Positive kernels for the spin-3/2 chain with XX couplings (1/2)^(r − 1)

Each site n ∈ ℤ has a spin Sₙ of length 3/2 (ħ = 1), and

H = Σₙ Σᵣ J(r) (SˣₙSˣₙ₊ᵣ + SʸₙSʸₙ₊ᵣ),

with J(r) = (1/2)^(r − 1) for every r ≥ 1. Bound the ground-state energy per site, e, with no cut-off on the range.

Bounds are rounded outwards (lower ones down, upper ones up), and each term of a lower bound is rounded down. Gaps and percentages come from the printed numbers.

For a block of ℓ adjacent spins with total spin T, let Q(ℓ) = (Tˣ)² + (Tʸ)² ≥ 0. Summed over positions, it holds each pair at distance r < ℓ with weight 2(ℓ − r), and each [(Sˣₙ)² + (Sʸₙ)²] with weight ℓ. Since J = 1, 1/2, 1/4, 1/8, 1/16, 1/32, … is convex, the numbers a(ℓ) = [J(ℓ − 1) − 2J(ℓ) + J(ℓ + 1)]/2 are positive: a(4) = 1/32, a(5) = 1/64, a(6) = 1/128, a(7) = 1/256, …. Per site, the sum of a(ℓ)Q(ℓ) over ℓ ≥ 4 is ½G(0) [(Sˣₙ)² + (Sʸₙ)²] + Σᵣ G(r) [SˣₙSˣₙ₊ᵣ + SʸₙSʸₙ₊ᵣ], where G equals J for r ≥ 3 and continues inwards along a straight line, G(2) = 3/8, G(1) = 1/2 and G(0) = 5/8. G is called a positive kernel because this operator is nonnegative. Odd blocks have half-integer spin and Q ≥ 1/2, so it is even at least (1/2)[a(5) + a(7) + …] ≥ 0.0104.

Taking that operator out of H leaves J − G = 1/2 at r = 1 and 1/8 at r = 2, and the self-energy −(5/16) [(Sˣₙ)² + (Sʸₙ)²]. This is the sum of the translates of

K = (1/4) (Sˣ₁Sˣ₂ + Sʸ₁Sʸ₂ + Sˣ₂Sˣ₃ + Sʸ₂Sʸ₃) + (1/8) (Sˣ₁Sˣ₃ + Sʸ₁Sʸ₃) − (5/48) [(Sˣ₁)² + (Sʸ₁)² + (Sˣ₂)² + (Sʸ₂)² + (Sˣ₃)² + (Sʸ₃)²],

and so at least K's lowest level per site. The sectors of K begin at −1.99663 for total Sᶻ = ±½ (12 states), −1.859 for ±3/2 (10), −1.575 for ±5/2 (6), −1.122 for ±7/2 (3) and −0.46875 for ±9/2 (1). So e ≥ −1.9967 + 0.0104 = −1.9863.

A matrix-product state of bond dimension 24, with blocks of over 49 spins bounded piecewise by Cauchy–Schwarz, gives e ≤ −1.717. It has ⟨Q(4)⟩ = 2.14, ⟨Q(5)⟩ = 3.92, ⟨Q(6)⟩ = 2.82, ⟨Q(7)⟩ = 4.45 and ⟨Q(12)⟩ = 4.71. Its Σ a(ℓ)[⟨Q(ℓ)⟩ − min Q(ℓ)] over 4 ≤ ℓ ≤ 49 is 0.17, which is 63% of the gap from −1.717 down to −1.9863.

Using only blocks with ℓ ≥ 6 gives G(0), …, G(4) ≈ 0.2188, 0.1875, 0.15625, 0.1250, 0.0938, so J − G ≈ 0.8125, 0.3438, 0.1250, 0.0312. Sharing each remaining term unevenly among its copies on five spins gives

K = 0.19 (Sˣ₁Sˣ₂ + Sʸ₁Sʸ₂) + 0.21625 (Sˣ₂Sˣ₃ + Sʸ₂Sʸ₃) + 0.21625 (Sˣ₃Sˣ₄ + Sʸ₃Sʸ₄) + 0.19 (Sˣ₄Sˣ₅ + Sʸ₄Sʸ₅) + 0.13 (Sˣ₁Sˣ₃ + Sʸ₁Sʸ₃) + 0.0838 (Sˣ₂Sˣ₄ + Sʸ₂Sʸ₄) + 0.13 (Sˣ₃Sˣ₅ + Sʸ₃Sʸ₅) + 0.0625 (Sˣ₁Sˣ₄ + Sʸ₁Sʸ₄) + 0.0625 (Sˣ₂Sˣ₅ + Sʸ₂Sʸ₅) + 0.0312 (Sˣ₁Sˣ₅ + Sʸ₁Sʸ₅) + 0.04 [(Sˣ₁)² + (Sʸ₁)²] − 0.14 [(Sˣ₂)² + (Sʸ₂)²] + 0.0906 [(Sˣ₃)² + (Sʸ₃)²] − 0.14 [(Sˣ₄)² + (Sʸ₄)²] + 0.04 [(Sˣ₅)² + (Sʸ₅)²].

The lowest sectors of K begin at −1.7923 for total Sᶻ = ±½, −1.788 for ±3/2, −1.758 for ±5/2 and −1.674 for ±7/2. So e ≥ −1.7923 + 0.0026 (odd blocks) − 0.0005 (rounding of the couplings) = −1.7902.

Below, couplings that fit in a cluster are bounded by minimizing over density matrices with equal left and right marginals. The longer ones are each set to their least value, about −2.803 J(r), or absorbed in a kernel that equals J at those distances. It is the straight line, or an optimized one that may hold any squares of weighted sums of 25 adjacent spins and reweight the odd blocks. A gap is the distance to −1.717 as a fraction of |e| ≈ 1.717.

spins | ΣJ beyond the cluster | bond by bond | gap | straight line | gap | optimized | gap | its time
3 | 0.50 | −3.310 | 93% | −1.940 | 13% | −1.862 | 8.4% | 0.2 s
4 | 0.25 | −2.705 | 58% | −1.880 | 9.5% | −1.830 | 6.6% | 0.5 s
5 | 0.13 | −2.090 | 22% | −1.785 | 4.0% | −1.762 | 2.6% | 29 s

Altogether −1.762 ≤ e ≤ −1.717. The lower bound comes from the table's optimized entry for five spins, by a separate certificate that is not printed. On five spins the optimized kernel leaves a gap of 0.045, 8.3 times smaller than the 0.373 from bounding far bonds one by one. The kernels there, and the uncertified means of SˣₙSˣₙ₊ᵣ + SʸₙSʸₙ₊ᵣ, are:

r | J | straight-line G | optimized G | mean with the optimized G | in the trial state
0 | – | 0.219 | 0.144 | – | –
1 | 1.0 | 0.188 | 0.117 | −2.392 | −2.357
2 | 0.50 | 0.156 | 0.090 | 1.955 | 1.850
3 | 0.25 | 0.125 | 0.079 | −1.887 | −1.663
4 | 0.13 | 0.094 | 0.076 | 1.905 | 1.531